Free energy of a spin-1/2 Heisenberg cluster of seven sites

Quantum spins a, b, c, d, e, f, g of size 1/2 have H = ΣJ S·S′ = 2 (a·b + a·f + b·g + d·e + e·f) + b·c + c·d + c·e + c·f. With ħ and Boltzmann's constant 1, bound F = −T ln Z at T = 1.

Bounds are rounded outwards (lower ones down, upper ones up), and the gaps between them come from the printed numbers.

There are 2⁷ = 128 states. With X = S(S + 1) = 3/4, the means mₙ of Hⁿ over them are m₁ = 0, m₂ = ΣJ²XX′/3 = (5×4×(3/4)² + 4×(3/4)²)/3 = 9/2 and, with two triangles, cde and cef, m₃ = (2/3)ΣΠ(JX) − ΣJ³XX′/6 = (2/3)(2×27/32) − (99/4)/6 = −3. Exact integer traces give the next ones as 1611/32, −2985/32, 52749/64, −659589/256.

Adding angular momenta, 2 b·(a + g) ≥ −2, 2 f·(a + e) ≥ −2, c·(b + d + e + f) ≥ −3/2 and 2 d·e ≥ −3/2, so H ≥ −7. Parallel spins give the ceiling 7/2.

Z/128 is the mean over the spectrum of φ(x) = exp(−x), whose derivatives alternate in sign. A Gauss, Radau or Lobatto rule replaces the spectrum by a few weighted nodes with the same first K moments. It fixes none, one or both of those two ends as nodes, and the others are the roots of an orthogonal polynomial. By Hermite's remainder it overestimates Z if it has a node at −7, and otherwise underestimates it.
K = 2: Radau gives (9/107) φ(−7) + (98/107) φ(9/14) ≈ 92.24 + 0.48, so F ≥ −9.382.
   Radau gives (49/67) φ(−9/7) + (18/67) φ(7/2) ≈ 2.645 + 0.008, so F ≤ −5.827.
K = 3: Lobatto gives (121/3563) φ(−7) + 0.7597 φ(−51/80) + (478/2317) φ(7/2) ≈ 37.24 + 1.44 + 0.01, so F ≥ −8.508.
   Gauss, from the roots of 6x² + 4x − 27, gives 0.4224 φ((−2 − √166)/6) + 0.5776 φ((−2 + √166)/6) ≈ 5.047 + 0.094, so F ≤ −6.489.
K = 4: Radau, from the roots of 3824x² − 1646x − 14511, gives 0.01463 φ(−7) + 0.5207 φ(−1.745) + 0.4647 φ(2.175) ≈ 16.04 + 2.98 + 0.05, so F ≥ −7.801.
   Radau, from the roots of 968x² + 2743x − 1659, gives 0.23825 φ(−3.3459) + 0.6255 φ(0.5122) + 0.1362 φ(7/2) ≈ 6.763 + 0.375 + 0.004, so F ≤ −6.818.
K = 5: Lobatto, from the roots of 60736x² + 108776x − 144465, gives 0.0066100 φ(−7) + 0.32036 φ(−2.679) + 0.55555 φ(0.8879) + 0.11748 φ(7/2) ≈ 7.25 + 4.67 + 0.23 + 0.004, so F ≥ −7.350.
   Gauss, from the roots of 496x³ + 816x² − 5005x − 2184, gives 0.145141 φ(−3.92846) + 0.55774 φ(−0.4153) + 0.29712 φ(2.699) ≈ 7.377 + 0.845 + 0.020, so F ≤ −6.961.
K = 6: Radau, from the roots of x³ + 0.37337x² − 9.5433x + 0.42285, gives 0.003484 φ(−7) + 0.21182 φ(−3.3022) + 0.5421 φ(0.04439) + 0.2426 φ(2.884) ≈ 3.82 + 5.76 + 0.52 + 0.01, so F ≥ −7.166.
   Radau, from the roots of x³ + 4.3546x² − 2.4131x − 9.0468, gives 0.08376 φ(−4.439) + 0.4096 φ(−1.386) + 0.4107 φ(1.470) + 0.09589 φ(7/2) ≈ 7.094 + 1.638 + 0.094 + 0.003, so F ≤ −7.030.

Twenty traces took <0.01 s. Gaps are relative to −T ln 128 − F, which is 2.21 at the last row's midpoint, and K = 11 is skipped.
K | F ≥ | F ≤ | gap
6 | −7.166 | −7.030 | 6.2%
7 | −7.088 | −7.050 | 1.7%
8 | −7.0678 | −7.0579 | 0.45%
9 | −7.0617 | −7.0596 | 0.095%
10 | −7.06048 | −7.06004 | 0.020%
12 | −7.060126 | −7.060114 | 0.00054%
13 | −7.0601167 | −7.0601155 | 5.4×10⁻⁵%
For the lower bound at K = 6, the bond-by-bond floor −21/2 gives −7.569, and the floor −5.41 from a certified diagonalization gives −7.084.

The susceptibility has χT = tr M²e^(−H/T)/Z, with M = ΣSᶻ. The same rules bound that trace, on the spectrum weighted by M², and it is divided by the opposite bound on Z. The mean of M² over all states is ΣX/3 = 7/4, that of M²H is (2/9)ΣJXX′ = 7/4, and higher powers of H give 69/8, 247/16, 10961/128, 9447/64. With K = 12:
T | F ≥ | F ≤ | χT ≥ | χT ≤
4 | −19.994 | −19.993 | 1.343 | 1.344
2 | −10.885 | −10.884 | 1.018 | 1.019
1 | −7.061 | −7.060 | 0.625 | 0.626
1/2 | −5.865 | −5.860 | 0.34 | 0.36
1/4 | −5.79 | −5.57 | 0.10 | 1.27